Extinction rate of a population with infection, one-way infection, erosion and death by isolation

Each site of an infinite chain is empty (0) or holds a particle (1). Strings of adjacent sites change as follows:
1 → 0 at rate 1
10 → 11 and 01 → 11 at rate 1 each
10 → 11 at rate 0.25
10 → 00 and 01 → 00 at rate 0.75 each
010 → 000 at rate 0.5
Bound the gap α above the empty state: the supremum of the rates at which the mean particle number decays exponentially from every finite start.

Bounds are rounded outwards (lower ones down, upper ones up). Percentages come from the printed bounds.

Let [w] count the occurrences of a pattern w, with * for any site, and let a prime denote the expected rate of change. Empty sites can be eliminated, as in [10] = [1] − [11]. Then
[1]′ = −0.75[1] + 0.25[11] − 0.5[111]
[111]′ = 2.25[11] + 2.25[1*1] − 9[111] + 1.25[1*11] + [11*1] − 0.75[1111]

Lower bounds. These equations need not close. It is enough to find a combination F, at least a multiple of the particle number, with F′ ≤ −γF in every finite configuration; then α ≥ γ.
- F = [1] has F′ = −0.75[1] + 0.25[11] − 0.5[111]. On the configurations 1, 11, 101, 111, 1001, 1011, 1101, 1111, −F′/F is 0.75, 0.63, 0.75, 0.75, 0.75, 0.67, 0.67, 0.81. In general −F′ − 0.62F = 0.005[1] + 0.125[010] + 0.375[111] ≥ 0, so α ≥ 0.62.
- F = 12[1] − [111] = 11[1] + [01] + [011] has F′ = −9[1] + 0.75[11] − 2.25[1*1] + 3[111] − 1.25[1*11] − [11*1] + 0.75[1111]. On the configurations 1, 11, 101, 111, 1001, 1011, 1101, 1111, −F′/F is 0.75, 0.72, 0.84, 0.71, 0.75, 0.83, 0.82, 0.73. In general −F′ − 0.7F = 0.25[01] + 2.6[101] + 0.35[0010] + 0.2[0110] + 0.9[1011] + [1101] + 1.3[1111] ≥ 0, so α ≥ 0.7.

Upper bounds. Ending the process once its particles span more than 3 sites only speeds the decay. The shapes 1, 11, 101, 111 then have the generator G = [[−5.25,2.25,0,0], [3.5,−5.75,0,2.25], [6,0,−10.5,2.25], [0,3.5,1,−6.75]]. The vector f = (14, 22, 14, 18) has −Gf = (24, 37, 22.5, 30.5) ≤ 1.72f, so α ≤ 1.72. Widths 2, 4, 6, 9, 12 with f optimized give 2.69, 1.25, 0.904, 0.775, 0.7491 (the last in 4 s).

An F with F′ ≥ −γF likewise gives α ≤ γ. Linear programs over the patterns up to each length, verified in integers, give:
length | α ≥ | α ≤ | seconds
1 | 0.625 | 1.00 | 0.2
2 | 0.625 | 0.953 | 0.2
3 | 0.722 | 0.840 | 0.2
4 | 0.7374 | 0.793 | 0.2
5 | 0.7411 | 0.770 | 0.3
6 | 0.7421 | 0.758 | 0.7
8 | 0.7425 | 0.7474 | 13

So 0.7425 ≤ α ≤ 0.7474, a width of 0.66% of the upper bound. Counts of single sites reach 84% of the upper bound.